Free energy of a sixteen-vertex model on the square lattice

Each edge of the infinite square lattice is empty (0) or carries a bond (1). A vertex has Boltzmann weight 1 with no bond, two bonds in line, two bonds at a right angle or three bonds; 3 with one bond or four bonds. Bound κ = lim Z^(1/N), where Z sums these weights on a rectangle of N vertices, with the outgoing edges free. The free energy per vertex is −kT ln κ.

Bounds are rounded outwards (lower ones down, upper ones up), and the gaps between them come from the printed numbers.

Let λₙ and μₙ be the growth factors of Z per row on an open strip and on a cylinder, with rows of n vertices. Building Z column by column instead uses a matrix S that is symmetric, because the weights are mirror symmetric. Rayleigh's principle for S, with half of a strip as trial vector, gives κ^(n−m) ≥ λₙ/λₘ for even m < n, and tr Sⁿ gives κⁿ ≤ μₙ for even n (Calkin–Wilf).

Each growth factor is the top eigenvalue of a transfer matrix T, in which a row stands for the n edges that lead to the next. Rows equivalent under spatial symmetry form one class. Entry (i, j) sums the weights of all rows of class j that can follow one of class i.

With no vertices a row is one free edge, so λ₀ = 2.
Strip of 1, on 0, 1: T = [8 6; 6 6], so λ₁ = 7 + √37 ≈ 13.083.
Strip of 2, on 00, 01, 11: T = [32 48 20; 24 44 16; 20 32 20] has the characteristic factor x³ − 96x² + 864x − 1856, so λ₂ ≈ 86.230.
Cylinder of 2, joined both ways round, on 00, 01, 11: T = [20 20 12; 10 22 8; 12 16 12] has the characteristic factor x³ − 54x² + 472x − 992, so μ₂ ≈ 43.724.
Strip of 3, on 000, 001, 010, 011, 101, 111: T = [128 192 96 160 68 68; 96 164 80 132 76 52; 96 160 96 128 68 44; 80 132 64 124 52 52; 68 152 68 104 68 44; 68 104 44 104 44 68] maps (37, 31, 31, 26, 26, 22) to (21088, 17668, 17552, 14756, 14776, 12448), so 12448/22 ≤ λ₃ ≤ 21088/37. Numerically, λ₃ ≈ 568.47.
Cylinder of 3, on 000, 001, 011, 111: T = [56 156 108 40; 52 124 104 24; 36 104 84 24; 40 72 72 40] maps (13, 11, 9, 8) to (3736, 3168, 2560, 2280), so 2560/9 ≤ μ₃ ≤ 3168/11. Numerically, μ₃ ≈ 286.63.
Strip of 4, on 0000, 0001, 0010, 0011, 0101, 0110, 0111, 1001, 1011, 1111: T = [512 768 768 640 544 320 544 296 448 232; 384 680 592 480 528 272 440 280 440 176; 384 592 704 528 576 256 384 224 432 144; 320 480 528 552 408 176 352 184 432 168; 272 528 576 408 504 208 320 256 360 120; 320 544 512 352 416 320 416 232 288 136; 272 440 384 352 320 208 408 176 288 176; 296 560 448 368 512 232 352 296 400 136; 224 440 432 432 360 144 288 200 360 144; 232 352 288 336 240 136 352 136 288 232] maps (43, 36, 36, 30, 30, 30, 25, 30, 25, 21) to (160984, 134800, 134112, 112776, 112240, 111832, 94136, 112912, 94328, 79328), so 134112/36 ≤ λ₄ ≤ 79328/21. Numerically, λ₄ ≈ 3747.7.
Cylinder of 4, on 0000, 0001, 0011, 0101, 0111, 1111: T = [272 736 672 264 496 136; 184 652 504 288 436 80; 168 504 472 216 376 72; 132 576 432 268 328 56; 124 436 376 164 324 80; 136 320 288 112 320 136] maps (59, 49, 41, 41, 34, 29) to (111296, 92420, 77688, 77488, 64156, 54928), so 92420/49 ≤ μ₄ ≤ 77688/41. Numerically, μ₄ ≈ 1889.0.

Each eigenvalue lies between a Rayleigh quotient and the largest ratio (Tv)ᵢ/vᵢ of a positive vector (Collatz–Wielandt), and what follows uses those enclosures unrounded, or the exact values. The table takes the best m, and gives the least gap so far in ln κ over the estimated entropy, Δ ≈ 1.22 per vertex.
n | m | κ ≥ | κ ≤ | gap/Δ | time
1 | 0 | 6.5413 | – | – | <0.01 s
2 | 0 | 6.5661 | 6.6125 | 0.58% | <0.01 s
3 | 2 | 6.5925 | – | 0.25% | <0.01 s
4 | 2 | 6.592567 | 6.592637 | 0.00087% | <0.01 s
5 | 4 | 6.592597 | – | 0.00050% | <0.01 s
6 | 4 | 6.59259801 | 6.59259823 | 2.7×10⁻⁶% | <0.01 s
7 | 6 | 6.59259810 | – | 1.6×10⁻⁶% | <0.01 s
8 | 6 | 6.59259810878 | 6.59259810967 | 1.1×10⁻⁸% | <0.01 s

The trial vector may also weight the states 0, 1 along each side of the strip: (6, 5) lifts √(λ₂/λ₀) from 6.5661968 to 6.5925931, and (6, 5) lifts √(λ₄/λ₂) from 6.592567782 to 6.592598093.

Altogether 1.88594752101 ≤ ln κ ≤ 1.88594752115. With all weights raised to the powers 1 ∓ 0.00005, μ₈ gives κ ≤ 6.59237923521 and κ ≤ 6.59281699671. As ln κ is convex in that power, chords to κ ≥ 6.59259810878 bound its slope, the mean log weight per vertex: 0.664008 ≤ ⟨ln w⟩ ≤ 0.664031. So the entropy has 1.221916 ≤ ln κ − ⟨ln w⟩ ≤ 1.221940.